Free energy of the Ising model with three-spin terms on the bow-tie lattice

The infinite bow-tie lattice has sites A and B in each cell (x,y). The bonds are A–A(1,0), A–B, A–B(−1,0), A–B(0,−1), A–B(−1,−1) and their translates, where a bare letter means cell 0. Each site has a spin + or −, and δᵢⱼ is 1 for equal spins and 0 otherwise. Likewise uᵢ = 1 marks a + spin, and tᵢⱼₖ = 1 three spins whose product is +. The Boltzmann weight has a factor (1/2)^δᵢⱼ for each bond and (5/3)^(tᵢⱼₖ) for each triangle of bonds. Z sums these weights on a box of N sites with free boundaries. Bound p = lim (ln Z)/N, which is −βf per site.

Bounds are rounded outwards (lower ones down, upper ones up). Gaps and percentages come from the printed numbers.

Give the states +, − independent probabilities (1/20, 19/20) on A; (25/26, 1/26) on B. By Gibbs–Bogoliubov, p is at least any state's entropy plus its mean log weight, here 0.1808 + 0.6217 ln(1/2) + 0.8738 ln(5/3), so p ≥ 0.1962.

Order the sites by y, then x, then letter, and write the weight as a product of one factor W per site, which depends on that site and on a few earlier ones, its shield. Summing over the last site turns its W into a number R(shield), and so on backwards, so each site multiplies Z by between min R and max R. Moving a positive factor from some sites in one W to their translates in another leaves p unchanged, and can make R more even. Each site is numbered 0, and its shield 1, 2, … is the first k of its list, but always includes those before the semicolon, with which it interacts.
A: B(−1,0), A(−1,0), B(0,−1), B(−1,−1); B(1,−1), B(2,−1), B(3,−1), B(−2,0), B(4,−1), B(−3,0), B(5,−1)
B: A; B(−1,0), B(1,−1), B(0,−1), B(2,−1), B(−2,0), B(3,−1), B(−3,0), B(4,−1), B(−4,0), B(5,−1)

With nothing moved, only the sites that interact with site 0 matter.
A: W = (1/2)^(δ₀₁ + δ₀₂ + δ₀₃ + δ₀₄) · (5/3)^(t₀₁₂ + t₀₂₄), so R(++++) = 169/144, R(++−+) = R(−+−−) = 61/72, R(++−−) = R(+−+−) = R(−+−+) = R(−−++) = 2×5/12 = 5/6, R(+−++) = R(−−+−) = 109/72, R(+−−+) = R(−++−) = 17/18, R(−−−−) = 25/9 + 1/16 = 409/144, and otherwise R = 25/24.
B: W = (1/2)^δ₀₁, and R = 1/2 + 1 = 3/2 always.
Hence 5/6 × 3/2 ≤ e^(2p) ≤ 409/144 × 3/2, and 0.111 ≤ p ≤ 0.725.

At k = 1, move factors from 2,4 of A to 0,3 of A; 1,2 of A to 0,1 of B; 2 of A to 0 of A; 4 of A to 0 of B and 1 of B to 0 of A.
A: W = (1/2)^(δ₀₁ + δ₀₂ + δ₀₃ + δ₀₄) · (5/3)^(t₀₁₂ + t₀₂₄) · (3/2)^(δ₀₃ − δ₂₄) · (5/6)^δ₁₂ · (4/5)^(u₀ − u₂ + u₄) · (14/15)^u₀, so R(++++) = 0.6636, R(+++−) = 1.111, R(++−+) = 0.1440 + 0.4167 = 0.5607, R(++−−) = 0.9751, R(+−++) = 0.112 + 1.111 = 1.223, R(+−+−) = R(−−++) = 0.5889, R(+−−+) = 0.9827, R(+−−−) = R(−−−+) = 0.6231, R(−+++) = 0.7111, R(−++−) = 1.218, R(−+−+) = 0.6241, R(−+−−) = 1.118, R(−−+−) = 0.9336, R(−−−−) = 1.204.
B: W = (1/2)^δ₀₁ · (6/5)^δ₀₁ · (5/4)^u₀ · (15/14)^u₁, so R(+) = 45/56 + 15/14 = 15/8, R(−) = 5/4 + 3/5 = 37/20.
Hence, rounding outwards, 0.5606 × 37/20 ≤ e^(2p) ≤ 1.224 × 15/8, and 0.018 ≤ p ≤ 0.416.

At k = 4, move factors from 2,4 of A to 0,3 of A; 1,2 of A to 0,1 of B; 1,4 of A to 0,4 of B; 2 of A to 0 of A and 1,2,4 of A to 0,1,4 of B.
A: W = (1/2)^(δ₀₁ + δ₀₂ + δ₀₃ + δ₀₄) · (5/3)^(t₀₁₂ + t₀₂₄) · (5/4)^(δ₀₃ − δ₁₄ − δ₂₄) · (7/8)^δ₁₂ · (3/4)^(u₀ − u₂) · (6/5)^(t₁₂₄), so R(++++) = 1.042, R(+++−) = 1.200, R(++−+) = 0.7933, R(++−−) = 0.9722, R(+−++) = 1.205, R(+−+−) = 0.3750 + 0.4000 = 0.7750, R(+−−+) = 0.8444, R(+−−−) = 0.8500, R(−+++) = 1.097, R(−++−) = 1.189, R(−+−+) = 0.8889, R(−+−−) = 1.036, R(−−++) = 0.8477, R(−−+−) = 0.7992, R(−−−+) = 0.9297, R(−−−−) = 1.16667 + 0.04375 ≈ 1.210.
B: W = (1/2)^δ₀₁ · (8/7)^δ₀₁ · (5/4)^δ₀₄ · (5/6)^(t₀₁₄), so R(+++−) = R(++−−) = R(+−+−) = R(+−−−) = 4/7 + 25/24 = 271/168, R(−+++) = R(−+−+) = R(−−++) = R(−−−+) = 5/4 + 10/21 = 145/84, R(−++−) = R(−+−−) = R(−−+−) = R(−−−−) = 5/6 + 5/7 = 65/42, and otherwise R = 67/42.
Hence, rounding outwards, 0.7750 × 65/42 ≤ e^(2p) ≤ 1.211 × 145/84, and 0.090 ≤ p ≤ 0.369.

Next, arbitrary moved factors are optimized for each side separately, the lower one by a local search. The upper bound is then the Markov entropy decomposition, which replaces the entropy per site by that of a site given its shield. Gaps are relative to Δ = p − 0.0821, the gain over uniformly random states, which is 0.172 at the midpoint of the best bounds.
k | shield states | p ≥ | p ≤ | gap/Δ | time
1 | 18 | 0.217 | 0.361 | 84% | 0.1 s
2 | 20 | 0.220 | 0.354 | 78% | 0.1 s
3 | 24 | 0.226 | 0.326 | 58% | 0.1 s
4 | 32 | 0.234 | 0.278 | 26% | 0.1 s
5 | 64 | 0.246 | 0.264 | 10% | 0.2 s
7 | 256 | 0.2505 | 0.2572 | 3.9% | 0.3 s
9 | 1,024 | 0.2536 | 0.2549 | 0.76% | 3 s
11 | 4,096 | 0.25406 | 0.25433 | 0.16% | 38 s

Adding B(1,−1) for A and B(2,−1) for B at k = 5 divides the gap by 2.4, while adding B(−1,0) for B at k = 2 removes 6.9% of it. At k = 7, the upper bound is 0.725 with nothing moved, 0.4922 with one-site factors, 0.3043 with pairs, 0.2645 with triples, 0.2580 with four-site factors and 0.2572 with all.

The local distribution that attains the k = 11 upper bound has, uncertified, ⟨δᵢⱼ⟩ = 0.337 and ⟨tᵢⱼₖ⟩ = 0.721, against 0.249 and 0.874 in the product state. With the weight (5/3)^(tᵢⱼₖ) changed to w^(tᵢⱼₖ), w = 100/63 gives p ≤ 0.21975 and w = 7/4 gives p ≤ 0.29011. As p is convex in ln w, with slope ⟨tᵢⱼₖ⟩, chords to p ≥ 0.25406 prove 0.703 ≤ ⟨tᵢⱼₖ⟩ ≤ 0.739, averaged over triangles.